Two-electron density-matrix bounds for triplet VN at 2.2 Å, (10e, 10o)

The bond is stretched from 1.54 to 2.2 Å. H is the Coulomb Hamiltonian of 10 electrons in the 10 natural orbitals of a ³A₂ CASSCF/def2-SVP solution, with 10 inner orbitals (6 a₁, 2 b₁, 2 b₂) kept full. This finite model is defined by its integrals in double precision, and its lower bounds say nothing about the continuum.

Orbitals (C2v labels; main atomic weights; outer means beyond the valence shells):
1 (a₁): N 2sσ
2 (a₁): σ; N 2p 78%, V 3d 13%
3 (b₁), 4 (b₂): π; N 2p 55%, V 3d 45%
5 (a₂): V 3dδ
6 (a₁): σ on V; V 4s 79%, V 3d 11%
7 (b₁), 8 (b₂): π*; V 3d 55%, N 2p 44%
9 (a₁): σ*; V 3d 70%, N 2p 20%
10 (a₁): outer σ

The determinant Φ with occupations |2222110000⟩ and unpaired spins up lies at −996.6876 hartree. E is H's lowest triplet eigenvalue, in millihartree (mEh) from there, and −E will be called the correlation energy. How closely does each positivity condition bound E, and what does it forbid?

Energy bounds are rounded outwards (lower ones down, upper ones up). The gaps and percentages that follow come from the printed numbers, and are rounded down where marked ≥.

⟨H⟩ is linear in the one- and two-electron density matrices (the moments), so its minimum under conditions that every state obeys is a lower bound, here certified in interval arithmetic. The minimizing moments are called the optimum. With annihilators a, occupations n = a†a and their total N, ⟨B†B⟩ ≥ 0 for any linear combination B of monomials aa (D), a†a† (Q) or a†a (G). For aaa (T1) or a†aa (T2), the three-electron terms cancel in ⟨B†B + BB†⟩ ≥ 0. With S_z = S = 1, the sum rules are ⟨X(N↑ − 6)⟩ = ⟨X(N↓ − 4)⟩ = ⟨XS₊⟩ = 0 for X = 1 or a†a. They fix 15 ↑↑, 24 ↑↓ and 6 ↓↓ electron pairs, and 6, 24 and 15 hole pairs. The 1,968 distinct moments fill blocks of these sizes.
operators | A₁ | A₂ | B₁ | B₂
D, Q, ΔS_z = 0 | 34 | 18 | 24 | 24
D, Q, ΔS_z = ±1 | 12 | 9 | 12 | 12
G, ΔS_z = 0 | 68 | 36 | 48 | 48
G, ΔS_z = ±1 | 34 | 18 | 24 | 24
T1, ΔS_z = ±1/2 | 117 | 105 | 114 | 114
T1, ΔS_z = ±3/2 | 24 | 32 | 32 | 32
T2, ΔS_z = ±1/2 | 401 | 325 | 362 | 362
T2, ΔS_z = ±3/2 | 117 | 105 | 114 | 114

H couples Φ by V = 95 mEh to a function with occupations |2212111000⟩ that lies Δ = 266 above it, so those two alone reach about Δ/2 − √(V² + Δ²/4) = −30. Full CI (7,476 ³A₂ functions) gives a state Ψ with the leading weights |2222110000⟩ 0.326, |2212111000⟩ 0.101, |2221110100⟩ 0.101, |2211111100⟩ 0.091, |2202112000⟩ 0.081, |2220110200⟩ 0.081 and occupations 1.991, 1.859, 1.406, 1.406, 1.000, 0.996, 0.594, 0.594, 0.138, 0.016. With such a weight, Φ may lie well above the Hartree–Fock determinant, which would make relative gaps look smaller. Another triplet lies only about 43 mEh higher, so an optimum may resemble a mixture of states more than Ψ. Ψ proves E ≤ −441.87 and is numerically exact, so a lower bound's gap to that is its own slack. Among cheaper upper bounds, CISD (247 functions) gives −332, CISDT (1,337 functions) gives −389 and CISDTQ (3,713 functions) gives −430.5, with excitations counted by orbital occupations.

In the ladder, Pauli caps each spin orbital at one electron. An eigenvalue is the least value of a condition's mean square over B with coefficients of norm 1, and the last column has those below −10⁻⁵ of the next two conditions, at each optimum.
conditions | E ≥ | gap | gap over −E | seconds | eigenvalues
D | −9396 | 8954.13 | 2026% | 1.7 | Q −4.0, G −21
D+Pauli | −8091 | 7649.13 | 1731% | 2.0 | Q −1.0, G −7.2
DQ | −4044 | 3602.13 | 815% | 2.4 | G −3.0, T1 −0.50
DG | −524.2 | 82.33 | 19% | 2.6 | Q −0.22, T1 −0.22
DQG | −478.0 | 36.13 | 8.2% | 2.9 | T1 −0.045, T2 −0.071
DQG+T1 | −467.4 | 25.53 | 5.8% | 5.4 | T2 −0.039
DQG+T2 | −451.51 | 9.64 | 2.2% | 42 | T1 −0.0024
DQG+T1+T2 | −451.10 | 9.23 | 2.1% | 46 | –

D alone lets orbital 5 [V 3dδ] hold 4.99 electrons, and Pauli closes 15% of the D gap.

The D+Pauli optimum violates Q, for example on orbital 5 [V 3dδ]. For B = a†₅↑a†₅↓, B†B = (1−n₅↑)(1−n₅↓) = 1 − n₅↑ − n₅↓ + n₅↑n₅↓ has the rounded mean 0.000 in Ψ, but −1.000 in that optimum. In all, Q closes 53% of the D+Pauli gap. Imposing this inequality alone gives E ≥ −8014, or 1.9% of the gain from Q.

The DQ optimum violates G, for example on orbitals 5 [V 3dδ] and 10 [outer σ]. For B = a†₁₀↑a₅↓, B†B = n₅↓(1−n₁₀↑) = n₅↓ − n₅↓n₁₀↑ has the mean 0.111 in Ψ, but −0.892 in that optimum. In all, G closes 99% of the DQ gap. Imposing this inequality alone gives E ≥ −4038, or 0.2% of the gain from G. All of G on these 2 orbitals gives E ≥ −4030, or 0.4% of that gain.

The DG optimum violates Q, for example on orbitals 3, 4 [π] and 7, 8 [π*]. Take B₁ = a†₄↑a†₈↑ and B₂ = a†₃↑a†₇↑.
rounded mean of | Ψ | DG
B₁†B₁ = (1−n₄↑)(1−n₈↑) = 1 − n₄↑ − n₈↑ + n₄↑n₈↑ | 0.029 | −0.005
B₂†B₂ = (1−n₃↑)(1−n₇↑) = 1 − n₃↑ − n₇↑ + n₃↑n₇↑ | 0.029 | −0.005
B₁†B₂ = a₈↑a₄↑a†₃↑a†₇↑ = a†₃↑a†₇↑a₈↑a₄↑ | 0.003 | 0.035
The last column's −0.005 for B₁ is already impossible, and the cross term makes it worse. For B = B₁ − B₂, ⟨B†B⟩ = −0.005 − 0.005 − 2×0.035 = −0.080, against 0.052 in Ψ. In all, Q closes 56% of the DG gap. Imposing this 2×2 block alone gains next to nothing. All of Q on these 4 orbitals gives E ≥ −520.4, or 8.2% of the gain from Q.

The DQG optimum violates T1, for example on orbitals 5 [V 3dδ] and 9 [σ*]. For B = a₉↑a₅↓a₅↑ (braces are anticommutators), {B†, B} = n₅↑n₅↓n₉↑ + (1−n₅↑)(1−n₅↓)(1−n₉↑) = 1 − n₅↑ − n₅↓ − n₉↑ + n₅↑n₅↓ + n₅↑n₉↑ + n₅↓n₉↑ has the rounded mean 0.000 in Ψ, but −0.012 in that optimum. In all, T1 closes 29% of the DQG gap. Imposing this inequality alone gains next to nothing. All of T1 on these 2 orbitals gains next to nothing.

The DQG optimum violates T2, for example on orbitals 3 [π] and 5 [V 3dδ]. For B = a†₃↓a₅↓a₅↑, {B†, B} = (1−n₃↓)n₅↑n₅↓ + n₃↓(1−n₅↑)(1−n₅↓) = n₃↓ − n₃↓n₅↑ − n₃↓n₅↓ + n₅↑n₅↓ has the rounded mean 0.000 in Ψ, but −0.009 in that optimum. In all, T2 closes 73% of the DQG gap. Imposing this inequality alone gains next to nothing. All of T2 on these 2 orbitals gains next to nothing.

The DQG+T1 optimum violates T2, for example on orbitals 1 [N 2sσ], 2 [σ], 5 [V 3dδ] and 10 [outer σ]. Take B₁ = a†₁₀↑a₂↓a₁↓, B₂ = a†₅↑a₅↓a₁↓ and B₃ = a†₁↑a₁₀↓a₁↓.
rounded mean of | Ψ | DQG+T1
{B₁†, B₁} = n₁↓n₂↓(1−n₁₀↑) + (1−n₁↓)(1−n₂↓)n₁₀↑ = n₁₀↑ + n₁↓n₂↓ − n₁↓n₁₀↑ − n₂↓n₁₀↑ | 0.9306 | 0.8867
{B₂†, B₂} = n₁↓(1−n₅↑)n₅↓ + (1−n₁↓)n₅↑(1−n₅↓) | 0.1150 | 0.1060
{B₃†, B₃} = (1−n₁↑)n₁↓n₁₀↓ + n₁↑(1−n₁↓)(1−n₁₀↓) | 0.0023 | 0.0007
{B₁†, B₂} = −[n₁↓ + (1−n₁↓)]a†₂↓a†₅↑a₁₀↑a₅↓ = −a†₂↓a†₅↑a₁₀↑a₅↓ | 0.0025 | 0.0112
{B₁†, B₃} = −[n₁↓ + (1−n₁↓)]a†₁↑a†₂↓a₁₀↓a₁₀↑ = −a†₁↑a†₂↓a₁₀↓a₁₀↑ | −0.0189 | −0.0253
{B₂†, B₃} = −[n₁↓ + (1−n₁↓)]a†₁↑a†₅↓a₁₀↓a₅↑ = −a†₁↑a†₅↓a₁₀↓a₅↑ | 0.0090 | 0.0100
For B = B₁ − 2B₂ + 20B₃, the last column gives ⟨B†B + BB†⟩ = 0.8867 + 4×0.1060 + 400×0.0007 − 4×0.0112 − 40×0.0253 − 80×0.0100 = −0.2661, against 0.8246 in Ψ. In all, T2 closes 64% of the DQG+T1 gap. Imposing this 3×3 block alone gains next to nothing. All of T2 on these 4 orbitals gains next to nothing.

The optima's moments, here and above, are uncertified. In this selection, n with no arrow counts both spins, and S is an orbital's spin.
rounded mean of | Ψ | DQG+T1+T2 | DQG+T1 | DQG | DQ
n₁ | 1.991 | 1.988 | 1.985 | 1.983 | 1.262
n₂ | 1.859 | 1.762 | 1.745 | 1.752 | 1.033
n₃, n₄ | 1.406 | 1.427 | 1.452 | 1.446 | 1.000
n₅ | 1.000 | 1.000 | 0.989 | 0.993 | 1.000
n₆ | 0.996 | 0.990 | 1.002 | 1.002 | 1.014
n₇, n₈ | 0.594 | 0.572 | 0.551 | 0.550 | 1.000
n₉ | 0.138 | 0.240 | 0.251 | 0.252 | 0.991
n₁₀ | 0.016 | 0.019 | 0.022 | 0.025 | 0.700
a†₇↑a†₇↓a₃↓a₃↑ | −0.289 | −0.278 | −0.281 | −0.292 | −0.009
a†₉↑a†₉↓a₂↓a₂↑ | −0.110 | −0.114 | −0.149 | −0.151 | −0.015
a†₁₀↑a†₁₀↓a₂↓a₂↑ | −0.024 | −0.024 | −0.033 | −0.034 | −0.034
S₅·S₆ | 0.241 | 0.229 | 0.225 | 0.230 | −0.022
S₃·S₅ | −0.071 | −0.060 | −0.052 | −0.056 | −0.018

So −451.10 ≤ E ≤ −441.87. CISD provably holds at least 332/478.0 ≥ 69.4% of the correlation energy by DQG, and 332/451.10 ≥ 73.5% by DQG+T1+T2.